# Squares that vanish on the high-spin state: the three half-filled orbitals of LiB⁻ at 1.55 Å, taken as a quartet

LiB⁻, with its nuclei 1.55 Å apart along z. We keep 3 electrons in 3 localized ROHF/cc-pVTZ orbitals of the quartet, and freeze the other 6. Half filled in the mean field: 1 = πx(Li–B), 2 = πy(Li–B), 3 = sp(Li).

H = Σ h_pq E_pq + ½ Σ (pq|rs) (E_pq E_rs − δ_qr E_ps), where E_pq = a†_p↑ a_q↑ + a†_p↓ a_q↓. It is defined by these rounded integrals, in millihartree, with h_pq = h_qp and (pq|rs) = (qp|rs) = (rs|pq). Any others are zero.
h11 = −605, h22 = −605, h33 = −314
(11|11) = 382, (11|22) = 345, (11|33) = 158, (22|22) = 382, (22|33) = 158, (33|33) = 198
(12|12) = 18, (13|13) = 4, (23|23) = 4

Proved bounds are rounded outwards. Means, estimates and other approximate numbers below are rounded one at a time, so a list of them can miss its exact total in the last digit, and one that shows as zero may just be small.

The determinant |↑↑↑⟩, with every spin up, is the only one with its spin, so it is an exact eigenstate. Its energy is E₀ = −605 − 605 − 314 + 345 + 158 + 158 − 18 − 4 − 4 = −889. Is it the lowest state of 3 electrons, and by how much? The aim is to decide that by writing H − E₀ as a sum of squares |A|² = A†A with nothing left over.

Diagonalizing in floating point finds no lower state, so try to prove that there is none.

## Which squares can appear

The squares must add up to zero in this state, so each A must annihilate it. Write E12 for E_pq with p = 1 and q = 2, n1 = E11 and T12 = E12 + E21. The state has no singlet pair to remove and no room to add one, so P_pp = a_p↓ a_p↑ and P_pq = a_q↓ a_p↑ + a_p↓ a_q↑ annihilate it, and so do their adjoints. No electron can move either, so E_pq − δ_pq annihilates it too. Operators that remove a triplet pair don't, so the repulsion of triplet pairs has to be disposed of in some other way. Between the pairs pq and rs it is (pr|qs) − (ps|qr), with the lower triangle
12: 327
13: 0, 154
23: 0, 0, 154

## Cancelling the triplet repulsion

Each electron has two partners, so for any symmetric matrix λ we may subtract λ(1) + λ(2) from the repulsion of every pair if we add 2 λ to h. With three orbitals, λ has just as many elements as the triplet matrix, and cancels it exactly. The diagonal needs λ_pp + λ_qq = (pp|qq) − (pq|pq), and the rest λ_pq = (pq|rr) − (pr|rq), where r is the third orbital:
λ11 = 163.5, λ22 = 163.5, λ33 = −9.5

What remains is H − E₀ = Σ M_xy P_x†P_y + f. Between the pairs pq and rs, M is half of (pr|qs) + (ps|qr) for the shifted repulsion:
P11: 55
P22: 18, 55
P33: 4, 4, 217
P12: 0, 0, 0, 18
P13: 0, 0, 0, 0, 4
P23: 0, 0, 0, 0, 0, 4
The one-electron part f vanishes in the high-spin state. With its highest level taken as zero, it is
f = 55 − 55 n3

## Paying for the one-electron part

Let N_s = Σ |P_pp|² + ½ Σ_{p<q} |P_pq|² count the singlet pairs. It equals (3.75 − S(S + 1))/2 for total spin S, and so does the same sum for the adjoints. Call the margin of a matrix the largest γ for which its quadratic form is still a sum of squares after subtracting γ N_s. It is the lowest eigenvalue between normalized pairs, which we round down and check exactly. M has the margin 8, but f favours pairing the electrons in its lowest eigenvectors, and has to be paid for first.

The squares of the adjoints supply one-electron terms. For different p, q and r,
P_pp P_pp† − P_pp† P_pp = 1 − n_p
P_pq P_pq† − P_pq† P_pq = 2 − n_p − n_q
P_pq P_pp† − P_pp† P_pq = −E_pq
P_rq P_rp† − P_rp† P_rq = −E_pq
So look for a symmetric Q with Σ Q_xy (P_y P_x† − P_x† P_y) = f, up to a multiple of the fixed number of electrons. Then what remains is Σ Q_xy P_y P_x† + Σ (M − Q)_xy P_x†P_y. The simplest solution pays for each level with its own P_pp, and for each hop with the P_pp of the lower of its two orbitals:
Q(P33, P33) = 55
Q has the margin 0 and M − Q has 8, so H − E₀ ≥ 8 N_s.

There are more unknowns than equations, so the other pairs can share the load. A numerical search for the largest total margin reaches about 8.0 (computed, not proved), and its rounded Q gains nothing over the simplest solution, so we keep the simplest one.

## Result

So it is proved that the multiplet with S = 3/2 is the only ground state of this Hamiltonian, as Hund's first rule would suggest, with the energy −889 exactly, and that every other spin lies above it by at least the amount in the table. Only these orbitals take part, and they were optimized for one spin, so this doesn't settle the molecule's own spin.
The last column comes from diagonalizing in floating point, and isn't part of the proof.

| S | N_s | lower bound on its energy minus E₀ | computed |
| --- | --- | --- | --- |
| 1/2 | 1.5 | 12 | 12.0 |

# The same method for the three half-filled orbitals of Co(OH)₂, taken as a quartet

Co(OH)₂, linear at the metal. It lies in the yz plane. Bond lengths in Å: O2–H3 0.96. We keep 3 electrons in 3 localized ROHF/def2-SVP orbitals of the quartet, and freeze the other 42. Half filled in the mean field: 1 = dxz(Co), 2 = dxy(Co), 3 = d′(Co).

H = Σ h_pq E_pq + ½ Σ (pq|rs) (E_pq E_rs − δ_qr E_ps), where E_pq = a†_p↑ a_q↑ + a†_p↓ a_q↓. It is defined by these rounded integrals, in millihartree, with h_pq = h_qp and (pq|rs) = (qp|rs) = (rs|pq). Any others are zero.
h11 = −2394, h22 = −2382, h33 = −2280
(11|11) = 982, (11|22) = 900, (11|33) = 853, (22|22) = 971, (22|33) = 862, (33|33) = 882
(12|12) = 38, (13|13) = 38, (23|23) = 32

The determinant |↑↑↑⟩, with every spin up, is the only one with its spin, so it is an exact eigenstate. Its energy is E₀ = −2394 − 2382 − 2280 + 900 + 853 + 862 − 38 − 38 − 32 = −4549. Is it the lowest state of 3 electrons, and by how much? The aim is to decide that by writing H − E₀ as a sum of squares |A|² = A†A with nothing left over.

Diagonalizing in floating point finds no lower state, so try to prove that there is none.

## Which squares can appear

The state has no singlet pair to remove and no room to add one, so P_pp = a_p↓ a_p↑ and P_pq = a_q↓ a_p↑ + a_p↓ a_q↑ annihilate it, and so do their adjoints. Operators that remove a triplet pair don't, so the repulsion of triplet pairs has to be disposed of in some other way. Between the pairs pq and rs it is (pr|qs) − (ps|qr), with the lower triangle
12: 862
13: 0, 815
23: 0, 0, 830

## Cancelling the triplet repulsion

Each electron has two partners, so for any symmetric matrix λ we may subtract λ(1) + λ(2) from the repulsion of every pair if we add 2 λ to h. The diagonal needs λ_pp + λ_qq = (pp|qq) − (pq|pq), and the rest λ_pq = (pq|rr) − (pr|rq), where r is the third orbital:
λ11 = 423.5, λ22 = 438.5, λ33 = 391.5

What remains is H − E₀ = Σ M_xy P_x†P_y + f. Between the pairs pq and rs, M is half of (pr|qs) + (ps|qr) for the shifted repulsion:
P11: 135
P22: 38, 94
P33: 38, 32, 99
P12: 0, 0, 0, 38
P13: 0, 0, 0, 0, 38
P23: 0, 0, 0, 0, 0, 32
The one-electron part f vanishes in the high-spin state. With its highest level taken as zero, it is
f = 58 − 50 n1 − 8 n2

## Paying for the one-electron part

Let N_s = Σ |P_pp|² + ½ Σ_{p<q} |P_pq|² count the singlet pairs. It equals (3.75 − S(S + 1))/2 for total spin S, and so does the same sum for the adjoints. M has the margin 64, but f favours pairing the electrons in its lowest eigenvectors, and has to be paid for first.

The simplest solution pays for each level with its own P_pp, and for each hop with the P_pp of the lower of its two orbitals:
Q(P11, P11) = 50, Q(P22, P22) = 8
Q has the margin 0 and M − Q has 46.4, so H − E₀ ≥ 46.4 N_s.

A numerical search for the largest total margin reaches about 64.0 (computed, not proved), and its rounded Q is
Q(P11, P11) = 46, Q(P22, P22) = 4, Q(P33, P33) = 2, Q(P12, P12) = 6, Q(P11, P22) = 12, Q(P11, P33) = 9, Q(P22, P33) = 3
Q has the margin −0.2 and M − Q has 63.3, so H − E₀ ≥ 63.1 N_s.

## Result

So it is proved that the multiplet with S = 3/2 is the only ground state of this Hamiltonian, as Hund's first rule would suggest, with the energy −4549 exactly, and that every other spin lies above it by at least the amount in the table. Only these orbitals take part, and they were optimized for one spin, so this doesn't settle the molecule's own spin.
The last column comes from diagonalizing in floating point, and isn't part of the proof.

| S | N_s | lower bound on its energy minus E₀ | computed |
| --- | --- | --- | --- |
| 1/2 | 1.5 | 94.65 | 100.8 |

# The same method for the four half-filled orbitals of FeH₂ with its Fe–H2 and Fe–H3 bonds stretched to 1.90 Å, taken as a quintet

FeH₂, bent to 120°, with its Fe–H2 and Fe–H3 bonds stretched from 1.60 to 1.90 Å. It lies in the yz plane. We keep 4 electrons in 4 localized ROHF/def2-SVP orbitals of the quintet, and freeze the other 24. Half filled in the mean field: 1 = d′(Fe), 2 = dxy(Fe), 3 = dyz(Fe), 4 = dxz(Fe).

H = Σ h_pq E_pq + ½ Σ (pq|rs) (E_pq E_rs − δ_qr E_ps), where E_pq = a†_p↑ a_q↑ + a†_p↓ a_q↓. It is defined by these rounded integrals, in millihartree, with h_pq = h_qp and (pq|rs) = (qp|rs) = (rs|pq). Any others are zero.
h11 = −3210, h22 = −3204, h33 = −3166, h44 = −3131
(11|11) = 923, (11|22) = 876, (11|33) = 869, (11|44) = 843, (22|22) = 938, (22|33) = 851, (22|44) = 860, (33|33) = 908, (33|44) = 846, (44|44) = 928
(12|12) = 27, (13|13) = 23, (14|14) = 41, (23|23) = 36, (24|24) = 36, (34|34) = 35
(12|34) = −11, (13|24) = −8, (14|23) = 18

The determinant |↑↑↑↑⟩, with every spin up, is the only one with its spin, so it is an exact eigenstate. Its energy is E₀ = −3210 − 3204 − 3166 − 3131 + 876 + 869 + 843 + 851 + 860 + 846 − 27 − 23 − 41 − 36 − 36 − 35 = −7764. Is it the lowest state of 4 electrons, and by how much? The aim is to decide that by writing H − E₀ as a sum of squares |A|² = A†A with nothing left over.

Diagonalizing in floating point finds no lower state, so try to prove that there is none.

## Which squares can appear

The state has no singlet pair to remove and no room to add one, so P_pp = a_p↓ a_p↑ and P_pq = a_q↓ a_p↑ + a_p↓ a_q↑ annihilate it, and so do their adjoints. Operators that remove a triplet pair don't, so the repulsion of triplet pairs has to be disposed of in some other way. Between the pairs pq and rs it is (pr|qs) − (ps|qr), with the lower triangle
12: 849
13: 0, 846
14: 0, 0, 802
23: 0, 0, −3, 815
24: 0, −29, 0, 0, 824
34: −26, 0, 0, 0, 0, 811

## Cancelling the triplet repulsion

Each electron has three partners, so for any symmetric matrix λ we may subtract λ(1) + λ(2) from the repulsion of every pair if we add 3 λ to h. The least-squares choice is λ = (v − tr v/6)/2, where v_pq = Σ_r ((pq|rr) − (pr|rq)) is the mean field. Rounded, it is
λ11 = 424, λ22 = 420, λ33 = 412, λ44 = 394

That leaves a much smaller triplet repulsion w,
12: 5
13: 0, 10
14: 0, 0, −16
23: 0, 0, −3, −17
24: 0, −29, 0, 0, 10
34: −26, 0, 0, 0, 0, 5
Take w_pq,rs to be antisymmetric in p, q and in r, s. Up to one-electron terms, this repulsion is ¼ Σ w_pq,rs (E_rp − δ_rp)†(E_qs − δ_qs), summed over all four indices, which is a quadratic form in operators that annihilate the state. Its lowest eigenvalue is at least −9.8, so it becomes a sum of squares when 9.8 Σ |E_pq − δ_pq|² is added. That sum is four times the number of singlet pairs, so 39.2 comes off the energy of every singlet pair. The one-electron terms, ¾ Σ w_pr,qr E_pq, are −0.75 n1 − 1.5 n2 − 1.5 n3 − 0.75 n4, and they join h.

What remains is H − E₀ ≥ Σ M_xy P_x†P_y + f. Between the pairs pq and rs, M is half of (pr|qs) + (ps|qr) for the shifted repulsion, less 39.2 on the diagonal for each P_pp and 19.6 for each P_pq, as those have the squared norm 2:
P11: 35.8
P22: 27, 58.8
P33: 23, 36, 44.8
P44: 41, 36, 35, 100.8
P12: 0, 0, 0, 0, 9.9
P13: 0, 0, 0, 0, 0, 8.4
P14: 0, 0, 0, 0, 0, 0, 13.4
P23: 0, 0, 0, 0, 0, 0, −9.5, 7.9
P24: 0, 0, 0, 0, 0, 3.5, 0, 0, 21.4
P34: 0, 0, 0, 0, 5, 0, 0, 0, 0, 17.9
The one-electron part f vanishes in the high-spin state. With its highest level taken as zero, it is
f = 39.5 − 7.25 n1 − 14 n2 − 18.25 n4

## Paying for the one-electron part

Let N_s = Σ |P_pp|² + ½ Σ_{p<q} |P_pq|² count the singlet pairs. It equals (6 − S(S + 1))/2 for total spin S, and so does the same sum for the adjoints. M has the margin 1.5, but f favours pairing the electrons in its lowest eigenvectors, and has to be paid for first.

The simplest solution pays for each level with its own P_pp, and for each hop with the P_pp of the lower of its two orbitals:
Q(P11, P11) = 7.25, Q(P22, P22) = 14, Q(P44, P44) = 18.25
Q has the margin 0 and M − Q has 1.5, so H − E₀ ≥ 1.5 N_s.

A numerical search for the largest total margin reaches about 1.5 (computed, not proved), and its rounded Q gains nothing over the simplest solution, so we keep the simplest one.

## Result

So it is proved that the multiplet with S = 2 is the only ground state of this Hamiltonian, as Hund's first rule would suggest, with the energy −7764 exactly, and that every other spin lies above it by at least the amount in the table. Only these orbitals take part, and they were optimized for one spin, so this doesn't settle the molecule's own spin.
The last column comes from diagonalizing in floating point, and isn't part of the proof.

| S | N_s | lower bound on its energy minus E₀ | computed |
| --- | --- | --- | --- |
| 1 | 2 | 3 | 111.1 |
| 0 | 3 | 4.5 | 155.9 |

# The same method for the four half-filled orbitals of FeH₂ with its Fe–H2 and Fe–H3 bonds stretched to 2.70 Å, taken as a quintet

FeH₂, bent to 120°, with its Fe–H2 and Fe–H3 bonds stretched from 1.60 to 2.70 Å. It lies in the yz plane. We keep 4 electrons in 4 localized ROHF/def2-SVP orbitals of the quintet, and freeze the other 24. Half filled in the mean field: 1 = d′(Fe), 2 = dxy(Fe), 3 = dyz(Fe), 4 = dxz(Fe).

H = Σ h_pq E_pq + ½ Σ (pq|rs) (E_pq E_rs − δ_qr E_ps), where E_pq = a†_p↑ a_q↑ + a†_p↓ a_q↓. It is defined by these rounded integrals, in millihartree, with h_pq = h_qp and (pq|rs) = (qp|rs) = (rs|pq). Any others are zero.
h11 = −3335, h22 = −3303, h33 = −3309, h44 = −3228
(11|11) = 942, (11|22) = 887, (11|33) = 891, (11|44) = 854, (22|22) = 942, (22|33) = 866, (22|44) = 864, (33|33) = 937, (33|44) = 862, (44|44) = 933
(12|12) = 28, (13|13) = 24, (14|14) = 42, (23|23) = 37, (24|24) = 37, (34|34) = 36
(12|34) = −11, (13|24) = −8, (14|23) = 19

The determinant |↑↑↑↑⟩, with every spin up, is the only one with its spin, so it is an exact eigenstate. Its energy is E₀ = −3335 − 3303 − 3309 − 3228 + 887 + 891 + 854 + 866 + 864 + 862 − 28 − 24 − 42 − 37 − 37 − 36 = −8155. Is it the lowest state of 4 electrons, and by how much? The aim is to decide that by writing H − E₀ as a sum of squares |A|² = A†A with nothing left over.

Diagonalizing in floating point finds no lower state, so try to prove that there is none.

## Which squares can appear

The state has no singlet pair to remove and no room to add one, so P_pp = a_p↓ a_p↑ and P_pq = a_q↓ a_p↑ + a_p↓ a_q↑ annihilate it, and so do their adjoints. Operators that remove a triplet pair don't, so the repulsion of triplet pairs has to be disposed of in some other way. Between the pairs pq and rs it is (pr|qs) − (ps|qr), with the lower triangle
12: 859
13: 0, 867
14: 0, 0, 812
23: 0, 0, −3, 829
24: 0, −30, 0, 0, 827
34: −27, 0, 0, 0, 0, 826

## Cancelling the triplet repulsion

Each electron has three partners, so for any symmetric matrix λ we may subtract λ(1) + λ(2) from the repulsion of every pair if we add 3 λ to h. The least-squares choice is λ = (v − tr v/6)/2, where v_pq = Σ_r ((pq|rr) − (pr|rq)) is the mean field. Rounded, it is
λ11 = 432, λ22 = 421, λ33 = 424, λ44 = 396

That leaves a much smaller triplet repulsion w,
12: 6
13: 0, 11
14: 0, 0, −16
23: 0, 0, −3, −16
24: 0, −30, 0, 0, 10
34: −27, 0, 0, 0, 0, 6
Up to one-electron terms, this repulsion is ¼ Σ w_pq,rs (E_rp − δ_rp)†(E_qs − δ_qs), summed over all four indices, which is a quadratic form in operators that annihilate the state. Its lowest eigenvalue is at least −10.3, so it becomes a sum of squares when 10.3 Σ |E_pq − δ_pq|² is added. That sum is four times the number of singlet pairs, so 41.2 comes off the energy of every singlet pair. The one-electron terms, ¾ Σ w_pr,qr E_pq, are 0.75 n1 + 0.75 n3, and they join h.

What remains is H − E₀ ≥ Σ M_xy P_x†P_y + f. Between the pairs pq and rs, M is half of (pr|qs) + (ps|qr) for the shifted repulsion, less 41.2 on the diagonal for each P_pp and 20.6 for each P_pq, as those have the squared norm 2:
P11: 36.8
P22: 28, 58.8
P33: 24, 37, 47.8
P44: 42, 37, 36, 99.8
P12: 0, 0, 0, 0, 10.4
P13: 0, 0, 0, 0, 0, 8.9
P14: 0, 0, 0, 0, 0, 0, 13.4
P23: 0, 0, 0, 0, 0, 0, −9.5, 8.4
P24: 0, 0, 0, 0, 0, 4, 0, 0, 21.4
P34: 0, 0, 0, 0, 5.5, 0, 0, 0, 0, 18.4
The one-electron part f vanishes in the high-spin state. With its highest level taken as zero, it is
f = 9.5 − 2 n1 − 3.75 n2 − 3.75 n4

## Paying for the one-electron part

Let N_s = Σ |P_pp|² + ½ Σ_{p<q} |P_pq|² count the singlet pairs. It equals (6 − S(S + 1))/2 for total spin S, and so does the same sum for the adjoints. M has the margin 2.1, but f favours pairing the electrons in its lowest eigenvectors, and has to be paid for first.

The simplest solution pays for each level with its own P_pp, and for each hop with the P_pp of the lower of its two orbitals:
Q(P11, P11) = 2, Q(P22, P22) = 3.75, Q(P44, P44) = 3.75
Q has the margin 0 and M − Q has 2.1, so H − E₀ ≥ 2.1 N_s.

A numerical search for the largest total margin reaches about 2.2 (computed, not proved), and its rounded Q gains nothing over the simplest solution, so we keep the simplest one.

## Result

So it is proved that the multiplet with S = 2 is the only ground state of this Hamiltonian, as Hund's first rule would suggest, with the energy −8155 exactly, and that every other spin lies above it by at least the amount in the table. Only these orbitals take part, and they were optimized for one spin, so this doesn't settle the molecule's own spin.
The last column comes from diagonalizing in floating point, and isn't part of the proof.

| S | N_s | lower bound on its energy minus E₀ | computed |
| --- | --- | --- | --- |
| 1 | 2 | 4.2 | 114.9 |
| 0 | 3 | 6.3 | 159.8 |